The order of the low levels of LiHeH⁴⁺ (triangle with sides R and 3R/2 at 90°, R = 1.25 bohr)

Two electrons move in the continuum around fixed nuclei: H is a distance R from Li and He is 3R/2 from it, at an angle of 90°, where R = 1.25. In atomic units Ĥ = h₁ + h₂ + 1/r₁₂, with h = −∇²/2 − 1/r_H − 3/r_Li − 2/r_He. Energies omit the nuclear repulsion, 3/1.25 + 6/1.875 + 2/2.253 ≈ 6.488. The point group is Cs, with H at (1.21, 0, 0), Li at (0.14, −0.64, 0) and He at (−0.82, 0.96, 0). Levels are numbered 1¹A′, 2¹A′, … in each sector. How much of their order can be proved?

Bounds are rounded outwards (lower ones down, upper ones up). Gaps come from the printed numbers.

The states of h below −1.39 are counted by the eigenvalues above 1 of its Birman–Schwinger kernel. Expanding that in 1518 Sturmians, with a bound on the rest, shows that eigenvalue number 14 is at most 0.98, so there are only 13: 9×a′ + 4×a″. Gaussian orbitals |i⟩ approximate those, and 5×a′ + 2×a″ more allow for correlation. Bounds on their residuals prove h ≥ Σ eᵢ|i⟩⟨i| − 1.39(1 − P), where P projects on all 20. These are the main ones used below, with their radius about the centre of charge, their mean inverse distance from each kind of centre (which shows where they sit) and their e:

orbital | √⟨r²⟩ | ⟨1/r_H⟩ | ⟨1/r_Li⟩ | ⟨1/r_He⟩ | e
1a′ | 0.848 | 0.83 | 2.98 | 0.55 | −6.398
2a′ | 1.36 | 0.49 | 0.66 | 1.95 | −4.088
3a′ | 1.42 | 1.40 | 0.93 | 0.52 | −3.197
1a″ | 1.51 | 0.64 | 0.85 | 0.55 | −2.717
4a′ | 1.7 | 0.65 | 0.87 | 0.77 | −2.474
5a′ | 1.9 | 0.49 | 0.86 | 0.59 | −2.367

Without repulsion a configuration has its bare energy, the sum of its e. A state with an electron outside P is only known to lie above −6.398 − 1.39 = −7.788, a ceiling on every bound from these orbitals. Bazley's projection restores part of the repulsion: by Cauchy–Schwarz, 1/r₁₂ is at least the operator that is (Q r₁₂ Q)⁻¹ on a set Q of configurations and 0 elsewhere, so that replacement lowers every level. Here Q holds all 400 products, and the true Ĥ in the same space gives upper bounds (14 s). Each gap is relative to the level's distance below the one-electron ion at −6.389.

level | leading configuration (uncertified) | its bare energy | lower | upper | gap
1¹A′ | (1a′)² 95% | −6.398 − 6.398 = −12.796 | −11.256 | −11.074 | 3.9%
1³A′ | 1a′ 2a′ 99% | −6.398 − 4.088 = −10.486 | −9.918 | −9.895 | 0.66%
2¹A′ | 1a′ 2a′ 95% | −6.398 − 4.088 = −10.486 | −9.865 | −9.821 | 1.3%
2³A′ | 1a′ 3a′ 98% | −6.398 − 3.197 = −9.595 | −8.871 | −8.841 | 1.2%
3¹A′ | 1a′ 3a′ 93% | −6.398 − 3.197 = −9.595 | −8.763 | −8.694 | 3.0%
1³A″ | 1a′ 1a″ 95% | −6.398 − 2.717 = −9.115 | −8.424 | −8.395 | 1.4%
1¹A″ | 1a′ 1a″ 91% | −6.398 − 2.717 = −9.115 | −8.366 | −8.320 | 2.4%
3³A′ | 1a′ 4a′ 58% | −6.398 − 2.474 = −8.872 | −8.187 | −8.134 | 3.0%
4³A′ | 1a′ 5a′ 59% | −6.398 − 2.367 = −8.765 | −8.164 | −8.111 | 3.1%
4¹A′ | 1a′ 4a′ 49% | −6.398 − 2.474 = −8.872 | −8.125 | −8.038 | 5.3%
5¹A′ | 1a′ 5a′ 47% | −6.398 − 2.367 = −8.765 | −8.099 | −7.982 | 7.3%

The same calculation puts every other level at −7.900 or above, so exactly 6·1 + 5·3 = 21 states lie lower, counting each level's spin and spatial degeneracy. The proved order is 1¹A′ < 1³A′ < 2¹A′ < 2³A′ < 3¹A′ < 1³A″ < 1¹A″ < {3³A′, 4³A′, 4¹A′, 5¹A′}, with chains of overlapping enclosures in braces. Within braces, 3³A′ lies below 4¹A′ and 5¹A′; 4³A′ lies below 5¹A′.

Separate Temple–Lehmann bounds with correlated Gaussians narrow 1¹A′ to [−11.0894734, −11.0894235], 1³A′ to [−9.8967422, −9.8966526] and 1³A″ to [−8.400169, −8.399235].

Where one configuration makes up at least half of both a triplet and a singlet of the same symmetry, the best of these enclosures test Hund's rule. The means are those of the pure configuration in each spin:

configuration | levels | ⟨r₁₂⟩ | ⟨1/r₁₂⟩ | singlet − triplet | lower level
1a′ 2a′ | 1³A′, 2¹A′ | 1.87, 1.81 | 0.594, 0.671 | [0.0316526, 0.0757422] | triplet
1a′ 3a′ | 2³A′, 3¹A′ | 1.50, 1.38 | 0.774, 0.958 | [0.078, 0.177] | triplet
1a′ 1a″ | 1³A″, 1¹A″ | 1.57, 1.46 | 0.758, 0.893 | [0.033235, 0.080169] | triplet